Onsager's bound for 55 line charges in a round harmonic trap

55 classical line charges (or point vortices) move in a plane: 30 of kind A (charge q = 1) and 25 of kind B (charge q = 13). A pair at distance r has the energy −qq′ ln r, and the trap gives each particle qρ²/2, where ρ is its distance from the centre. Enclose the lowest energy E₀.

Bounds are rounded outwards (lower ones down, upper ones up). Gaps come from the printed bounds, and shares of the gap are rounded so that they add up.

Onsager's idea is to smear each charge over a disc of radius a. By Newton's theorem that can only lower the repulsions, and it adds the self-energy q²(1/8 − ½ ln a). The result is a charged fluid, whose energy is convex in its density, so it can't lie below the fluid's equilibrium.

The fluid. A layer that encloses the charge y balances at ρ² = y, and adds (y/2)(1 − ln y) per unit charge, whose integral is y²(3/8 − ¼ ln y). Here y runs from 0 to 355, so ρ runs from 0 to 18.8414 and the energy is −137749.04.

Smearing also raises a particle's trap energy by (1/4)qa². The two costs are least at a² = q, when the disc has the fluid's density, and then total q²(3/8 − ½ ln a). The table uses the unrounded a.
kind | a | cost each | cost in all
A | 1 | 0.375 | 11.25
B | 3.6056 | −44.99411 | −1124.85
Subtracting (−1113.60) gives E₀ ≥ −136635.5.

The best of 300 numerical descents gives −136635.5 ≤ E₀ ≤ −136625.2. Its particles lie at these ρ:
kind | fluid | crystal | 2a | median distance to the nearest particle of any kind
A | 0.00–18.84 | 30 at 5.02–18.16 | 2.00 | 4.31
B | 0.00–18.84 | 2 at 3.42–3.62, 1 at 4.64, 4 at 8.88–9.13, 4 at 9.73–10.22, 1 at 15.16, 13 at 15.56–15.92 | 7.21 | 4.42

Overlapping discs account for 12.6% of the gap (uncertified, from unrounded values): 4 AA pairs within 2.00, the closest at 1.61 (0.1%); 51 AB pairs within 4.61, the closest at 4.04 (0.9%) and 42 BB pairs within 7.21, the closest at 6.34 (11.6%). The rest is the smeared crystal's energy above the fluid's. Relative to Σq² = 4255, the gap is 0.24%. Other shapes, each at its best size, do no better:
smearing | lower bound | gap
hollow rings | −136841 | 5.1%
Gaussian clouds | −136717.6 | 2.2%
discs of one radius, 3.462 | −136702.6 | 1.8%